An expectation value from energy bounds for a quartic-plus-octic potential on the line

(a) A particle on the line has H = −d²/dx² + V with V = x⁸/4 − x⁴/4 (ħ²/2m = 1). E₀ is its lowest energy. Enclose ⟨x²⟩₀, the average in the eigenstate of energy E₀.
(b) As in (a), with V = x⁸/4 − x⁴.

Bounds are rounded outwards (lower ones down, upper ones up). Gaps and percentages come from the rounded numbers as printed.

(a) The ground state has no node, so work among even states. By symmetry all formulas are written for x > 0.

If H + λO ≥ e, then E₀ + λ⟨O⟩₀ ≥ e. With an upper bound on E₀, each sign of λ bounds ⟨O⟩₀ from one side. Here O = x². Take ψ = (1 + x²)φ with φ = e^(−5x²/4), so that ψ′/φ = −5x³/2 − x/2. Averaging over the normalized φ², ⟨xⁿ⁺²⟩/⟨xⁿ⟩ = (n + 1)/5, so ⟨x²⟩ = 1/5, ⟨x⁴⟩ = 3/25, ⟨x⁶⟩ = 3/25, ⟨x¹⁰⟩ = 189/625 and ⟨x¹²⟩ = 2079/3125. Then
  norm = ⟨x⁴ + 2x² + 1⟩ = 3/25 + 2/5 + 1 = 38/25
  kinetic = ⟨25x⁶/4 + 5x⁴/2 + x²/4⟩ = 3/4 + 3/10 + 1/20 = 11/10
  potential = ⟨x¹²/4 + x¹⁰/2 − x⁶/2 − x⁴/4⟩ = 2079/12500 + 189/1250 − 3/50 − 3/100 = 711/3125
and E₀ ≤ (11/10 + 711/3125)/(38/25) = 8297/9500 < 0.874. That decimal is used below.

For real W(x), integrating ‖ψ′ + Wψ‖² by parts gives H = A†A + U, with A = d/dx + W and U = V + W′ − W² (W(0) = 0 leaves no boundary term). As A†A ≥ 0, H ≥ inf U, and a number lies under U if the difference can be written with no negative term.

With λ = 3/2, V becomes x⁸/4 − x⁴/4 + 3x²/2. For W = 6x/5,
  W′ = 6/5 and W² = 36x²/25
  U = x⁸/4 − x⁴/4 + 3x²/50 + 6/5
  U − 7/6 = x⁸/4 − x⁴/4 + 3x²/50 + 1/30 = (x² − 2/3)²(x⁴/4 + x²/3 + 3/40) + x⁴/120 + 8x²/675 ≥ 0
so H + (3/2)O ≥ 7/6 > 1.166. Hence ⟨O⟩₀ ≥ (7/6 − 0.874)/(3/2) = 439/2250 > 0.195.

With λ = −3/2, V becomes x⁸/4 − x⁴/4 − 3x²/2. For W = 5x³/8,
  W′ = 15x²/8 and W² = 25x⁶/64
  U = x⁸/4 − 25x⁶/64 − x⁴/4 + 3x²/8
  U + 1/12 = x⁸/4 − 25x⁶/64 − x⁴/4 + 3x²/8 + 1/12 = (x² − 4/3)²(x⁴/4 + 53x²/192 + 23/576) + (1/576)(x² − 8/3)² ≥ 0
so H − (3/2)O ≥ −1/12 > −0.084. Hence ⟨O⟩₀ ≤ (−1/12 − 0.874)/(−3/2) = 718/1125 < 0.639.

So 0.195 ≤ ⟨x²⟩₀ ≤ 0.639, a gap of 94% of the observable's standard deviation (0.474). Numerically (uncertified) ⟨x²⟩₀ ≈ 0.3899. On the same scale the lower bound misses it by 41%, and the upper by 53%.

(b) Take ψ = (1 + 2x²)φ with φ = e^(−5x²/4), so that ψ′/φ = 3x/2 − 5x³. Averaging over the normalized φ², ⟨xⁿ⁺²⟩/⟨xⁿ⟩ = (n + 1)/5, so ⟨x²⟩ = 1/5, ⟨x⁴⟩ = 3/25, ⟨x⁶⟩ = 3/25, ⟨x⁸⟩ = 21/125, ⟨x¹⁰⟩ = 189/625 and ⟨x¹²⟩ = 2079/3125. Then
  norm = ⟨4x⁴ + 4x² + 1⟩ = 12/25 + 4/5 + 1 = 57/25
  kinetic = ⟨25x⁶ − 15x⁴ + 9x²/4⟩ = 3 − 9/5 + 9/20 = 33/20
  potential = ⟨x¹² + x¹⁰ − 15x⁸/4 − 4x⁶ − x⁴⟩ = 2079/3125 + 189/625 − 63/100 − 12/25 − 3/25 = −3279/12500
and E₀ ≤ (33/20 − 3279/12500)/(57/25) = 2891/4750 < 0.61. That decimal is used below.

With λ = 2, V becomes x⁸/4 − x⁴ + 2x². For W = 11x/10,
  W′ = 11/10 and W² = 121x²/100
  U = x⁸/4 − x⁴ + 79x²/100 + 11/10
  U − 11/10 = x⁸/4 − x⁴ + 79x²/100 = (1/4)x⁴(x² − 1)² + (1/2)x²(x² − 5/4)² + 7x²/800 ≥ 0
so H + 2O ≥ 11/10 = 1.1. Hence ⟨O⟩₀ ≥ (11/10 − 0.61)/2 = 49/200 = 0.245.

With λ = −1, V becomes x⁸/4 − x⁴ − x². For W = 9x⁴/20,
  W′ = 9x³/5 and W² = 81x⁸/400
  U = 19x⁸/400 − x⁴ + 9x³/5 − x²
  U + 9/40 = 19x⁸/400 − x⁴ + 9x³/5 − x² + 9/40 = x(x − 5/4)²[(19/400)x³(x + 5/4)² + (x − 1/2)²(19x/128 + 133/256) + 255x/4096 + 1633/40960] + (5301/65536)(x − 5/3)² + 575x/131072 + 103/327680 ≥ 0
so H − O ≥ −9/40 = −0.225. Hence ⟨O⟩₀ ≤ (−9/40 − 0.61)/(−1) = 167/200 = 0.835.

So 0.245 ≤ ⟨x²⟩₀ ≤ 0.835, a gap of 103% of the observable's standard deviation (0.574). Numerically (uncertified) ⟨x²⟩₀ ≈ 0.5026. On the same scale the lower bound misses it by 45%, and the upper by 58%.